Ranking eight arrangements of two electrons on four charges 3/4 at R = 2.5 bohr

Two electrons (three for doublets and quartets) move in the continuum around fixed charges Z = 3/4, 3/4, 3/4 and 3/4. In atomic units Ĥ is the sum of h = −∇²/2 − ΣZ/r for each electron and the Coulomb energies among the electrons and among the centres. With R = 2.5, the shapes are:
(a) X(1), X(2), X(3) and X(4) lie on a line in that order, with spacing R (D∞h)
(b) X(1), X(2), X(3) and X(4) lie on a line in that order, with spacings R, 2R/3 and R (D∞h)
(c) X(1), X(2), X(3) and X(4) lie on a line in that order, with spacings R, 3R/2 and R (D∞h)
(d) X(1), X(2), X(3) and X(4) lie on a line in that order, with spacings R, 2R and R (D∞h)
(e) X(2), X(3) and X(4) form an equilateral triangle, at a distance R from X(1) at its centre (D3h)
(f) X(1), X(2), X(3) and X(4) go round a square of side R (D4h, in the xy plane, with X(1) at (1.77, 0, 0))
(g) X(1), X(2), X(3) and X(4) form a regular tetrahedron of edge R (Td)
(h) X(1), X(2), X(3) and X(4) go round a rhombus of side R, whose angle at X(1) is 60° (D2h, in the xy plane, with X(1) at (2.17, 0, 0) and X(2) at (0, 1.25, 0))
How are their lowest singlets, triplets, doublets and quartets ordered?

Bounds are rounded outwards (lower ones down, upper ones up). Widths come from the printed bounds.

Each shape's own Coulomb energy, and certified bounds on its lowest one-electron levels, are:

shape | centres' energy | lower bounds on the levels of h
(a) | 3·(9/16)/2.5 + 2·(9/16)/5 + (9/16)/7.5 = 0.975 | 1σg −1.0756, 1σu −0.9083, 2σg −0.7165
(b) | (9/16)/1.667 + 2·(9/16)/2.5 + 2·(9/16)/4.167 + (9/16)/6.667 ≈ 1.142 | 1σg −1.2254, 1σu −0.9259, 2σg −0.7529
(c) | 2·(9/16)/2.5 + (9/16)/3.75 + 2·(9/16)/6.25 + (9/16)/8.75 ≈ 0.844 | 1σg −0.9391, 1σu −0.8762, 2σg −0.6683
(d) | 2·(9/16)/2.5 + (9/16)/5 + 2·(9/16)/7.5 + (9/16)/10 ≈ 0.769 | 1σg −0.8648, 1σu −0.8436, 2σg −0.6216
(e) | 3·(9/16)/2.5 + 3·(9/16)/4.33 ≈ 1.065 | 1a₁′ −1.1746, 1e′ −0.8567, 1a₂″ −0.6377
(f) | 4·(9/16)/2.5 + 2·(9/16)/3.536 ≈ 1.218 | 1a₁g −1.2632, 1eu −0.9353, 1a₂u −0.6872
(g) | 6·(9/16)/2.5 = 1.35 | 1a₁ −1.3773, 1t₂ −0.9102, 2a₁ −0.5858
(h) | 5·(9/16)/2.5 + (9/16)/4.33 ≈ 1.255 | 1ag −1.3013, 1b₃u −0.9620, 1b₂u −0.8900

The electrons' repulsion is positive, so filling those levels gives a lower bound, called bare. Bazley's bound restores part of the repulsion, by the Cauchy–Schwarz inequality 1/r₁₂ ≥ (Q r₁₂ Q)⁻¹ on a set Q of orbital pairs. Correlated Gaussians give the upper bound. If that lies below Bazley's bound ρ on the next level of the same symmetry (or a later one, if several are treated together), their residual, weighted by the inverse kinetic energy, gives a third lower bound (Temple and Lehmann). The lowest singlet has no node and so is totally symmetric, while for other spins the lower bounds are taken over every symmetry and Gaussians are tried in the likeliest. The leading configurations' weights are uncertified. Energies below include the centres' own, unrounded. Each enclosure's width is divided by the difference between the table's highest and lowest upper bounds, and braces group chains of overlapping enclosures.

singlet | lowest found | bare | Bazley | best enclosure | width
(a) | ¹Σg⁺ (1σg)² 75% | −1.177 | −0.810 | [−0.80331101, −0.80330588] | 0.0042%
(b) | ¹Σg⁺ (1σg)² 82% | −1.309 | −0.837 | [−0.82616033, −0.82615617] | 0.0034%
(c) | ¹Σg⁺ (1σg)² 61% | −1.034 | −0.791 | [−0.78796880, −0.78796525] | 0.0029%
(d) | ¹Σg⁺ (1σg)² 53% | −0.961 | −0.793 | [−0.79139816, −0.79139645] | 0.0014%
(e) | ¹A₁′ (1a₁′)² 88% | −1.285 | −0.853 | [−0.84201715, −0.84201002] | 0.0058%
(f) | ¹A₁g (1a₁g)² 92% | −1.309 | −0.879 | [−0.86945462, −0.86945283] | 0.0015%
(g) | ¹A₁ (1a₁)² 94% | −1.405 | −0.921 | [−0.91108133, −0.91107709] | 0.0034%
(h) | ¹Ag (1ag)² 91% | −1.348 | −0.892 | [−0.88168497, −0.88168285] | 0.0017%

So (g) < (h) < (f) < (e) < (b) < (a) < (d) < (c), with (g) the lowest of these by at least 0.02939212. Of 28 comparisons with the upper bounds, the bare bounds settle 0, Bazley's 28 and the best 28. Without the centres' energy the order is (g) < (h) < (f) < (b) < (e) < (a) < (c) < (d).

triplet | lowest found | bare | Bazley | best enclosure | width
(a) | ³Σu⁺ 1σg 1σu 94% | −1.009 | −0.765 | [−0.76105999, −0.76105683] | 0.0016%
(b) | ³Σu⁺ 1σg 1σu 95% | −1.010 | −0.721 | [−0.71857688, −0.71857357] | 0.0017%
(c) | ³Σu⁺ 1σg 1σu 95% | −0.972 | −0.784 | [−0.78152746, −0.78152529] | 0.0011%
(d) | ³Σu⁺ 1σg 1σu 97% | −0.940 | −0.792 | [−0.79066665, −0.79066543] | 0.00061%
(e) | ³E′ 1a₁′ 1e′ 96% | −0.967 | −0.675 | [−0.6717093, −0.6716675] | 0.021%
(f) | ³Eu 1a₁g 1eu 97% | −0.981 | −0.668 | [−0.6645618, −0.6645470] | 0.0074%
(g) | ³T₂ 1a₁ 1t₂ 97% | −0.938 | −0.595 | [−0.5915967, −0.5915821] | 0.0073%
(h) | ³B₃u 1ag 1b₃u 97% | −1.009 | −0.696 | [−0.69327104, −0.69326893] | 0.0011%

So (d) < (c) < (a) < (b) < (h) < (e) < (f) < (g), with (d) the lowest of these by at least 0.00913797. Of 28 comparisons with the upper bounds, the bare bounds settle 0, Bazley's 28 and the best 28. Without the centres' energy the order is (h) < (g) < (f) < (b) < (e) < (a) < (c) < (d).

doublet | lowest found | bare | Bazley | best enclosure | width
(a) | ²Σu⁺ | −2.085 | −1.166 | [−1.1634, −1.1481] | 19%
(b) | ²Σu⁺ | −2.235 | −1.177 | [−1.16576, −1.16116] | 5.6%
(c) | ²Σu⁺ | −1.911 | −1.135 | [−1.12175, −1.11647] | 6.4%
(d) | ²Σu⁺ | −1.805 | −1.112 | [−1.09858, −1.09488] | 4.5%
(e) | ²E′ | −2.142 | −1.128 | [−1.128, −1.1123] | 19%
(f) | ²Eu | −2.244 | −1.149 | [−1.149, −1.1326] | 20%
(h) | ²B₃u | −2.310 | −1.195 | [−1.195, −1.1769] | 22%

No doublet was enclosed for (g). For the others (h) < {(b), (a), (f)} < {(e), (c)} < (d), with (h) the lowest of these by at least 0.01114. Within braces, (b) lies below (f). Of 21 comparisons with the upper bounds, the bare bounds settle 0, Bazley's 16 and the best 18. Without the centres' energy the order is (h) < (f) < (b) < (e) < (a) < (c) < (d).

quartet | lowest found | bare | Bazley | best enclosure | width
(a) | ⁴Σu⁺ | −1.726 | −1.019 | [−1.019, −1.0060] | 9.1%
(b) | ⁴Σu⁺ | −1.763 | −0.995 | [−0.98998, −0.98660] | 2.4%
(e) | ⁴A₂′ | −1.824 | −1.017 | [−1.01437, −1.00994] | 3.1%
(f) | ⁴A₂g | −1.916 | −0.994 | [−0.99130, −0.98686] | 3.1%
(g) | ⁴T₁ | −1.848 | −0.874 | [−0.874, −0.8664] | 5.3%
(h) | ⁴B₁g | −1.899 | −0.964 | [−0.964, −0.9553] | 6.1%

No quartet was enclosed for (c) or (d). For the others {(a), (e)} < {(f), (b)} < (h) < (g). Of 15 comparisons with the upper bounds, the bare bounds settle 0, Bazley's 13 and the best 13. Without the centres' energy the order is {(g), (h)} < (f) < (b) < (e) < (a).